Frustrating spins 5/2 on an offset stack of two triangles

All 6 sites have spin s = 5/2. H = Σ J Sᵢ·Sⱼ over 9 bonds:
J = 1 on 1–3, 2–3, 2–4, 3–5, 4–5, 4–6
J = x on 1–2, 3–4, 5–6
As x rises from 0, bound the first point x* at which the ground state's total spin changes.

Bounds are rounded outwards (lower ones down, upper ones up), and the intercepts and slopes of the states' lines are rounded up. Percentages come from the printed bounds.

Write H = A + xB. For x ≤ 0, Lieb–Mattis applies to the sublattices {1,2,5,6} and {3,4}, of spins 4×5/2 = 10 and 2×5/2 = 5, so S = 5. Let E be the lowest energy with S = 5, and F that of the other 15 sectors. Certified diagonalization (0.5 s) gives, at x = 0:
S | multiplets | energy ≥ | slope ⟨B⟩ ≤
1 | 315 | −34.422 | 6.606
2 | 475 | −36.517 | 9.363
3 | 575 | −38.493 | 12.195
4 | 609 | −40.373 | 15.098
5 | 581 | −42.168 | 18.060
6 | 505 | −37.793 | 18.024
7 | 405 | −32.675 | 17.961
8 | 300 | −26.799 | 17.894
The 8 sectors left out have energy ≥ −32.165.

Split B into solvable pieces:
  S₁·S₂ ≥ −(5/2)×(5/2 + 1) = −8.75; likewise S₅·S₆
  S₃·S₄ ≥ −(5/2)×(5/2 + 1) = −8.75
So B ≥ −2×8.75 − 8.75 = −26.25. By Weyl, F ≥ −40.373 − 26.25x while E's state at x = 0 gives E ≤ −42.167 + 18.06x, so x* ≥ 1.794/44.31 ≥ 0.0404.

E and F are concave, so they lie above their chords and below their states' lines ⟨A⟩ + x⟨B⟩. The spin holds while one of E's lines is under F's chords, and has changed once one of F's lines is under E's chords. A coarse scan first finds the spin changed at x = 0.5, so start there.
x = 0.5: E ≥ −33.412 with line −41.631 + 16.441x, and F ≥ −33.844 (S = 3) with line −36.635 + 5.586x.
  −41.631 + 16.441x minus F's chord is −1.258 at 0 and 0.4335 at 0.5, so x* ≥ 0.5×1.258/1.6915 ≥ 0.371.
  −36.635 + 5.586x minus E's chord is 5.533 at 0 and −0.43 at 0.5, so x* ≤ 0.5×5.533/5.963 ≤ 0.464.
x = 0.4: E ≥ −35.092 with line −41.928 + 17.095x, and F ≥ −34.876 (S = 4) with line −39.716 + 12.103x.
  [0, 0.4] is safe: at worst, at 0.4, −35.090 < −34.876.
  −41.928 + 17.095x minus F's chord is −0.214 at 0.4 and 0.4635 at 0.5, so x* ≥ 0.4 + 0.1×0.214/0.6775 ≥ 0.431.
  −39.716 + 12.103x minus E's chord is 0.2172 at 0.4 and −0.2525 at 0.5, so x* ≤ 0.4 + 0.1×0.2172/0.4697 ≤ 0.447.
x = 0.45: E ≥ −34.2434 with line −41.8091 + 16.813x, and F ≥ −34.2849 (S = 4) with line −39.4619 + 11.5046x.
  −41.8091 + 16.813x minus F's chord is −0.2079 at 0.4 and 0.04165 at 0.45, so x* ≥ 0.4 + 0.05×0.2079/0.24955 ≥ 0.4416.
  −39.4619 + 11.5046x minus E's chord is 0.23194 at 0.4 and −0.04143 at 0.45, so x* ≤ 0.4 + 0.05×0.23194/0.27337 ≤ 0.4425.

So 0.4416 ≤ x* ≤ 0.4425. The width is 0.20% of the lower end, and Weyl's bound reached 9.1% of that end. To first order in x, S = 4 would cross at (−40.373 + 42.168)/(18.06 − 15.098) ≈ 0.606. Classical spins start to cant near 0.423. Further diagonalization finds a ground state with S = 4 at x = 0.444; S = 3 at x = 0.5; S = 0 at x = 1, 1.5, 2, 3, 5 and 10.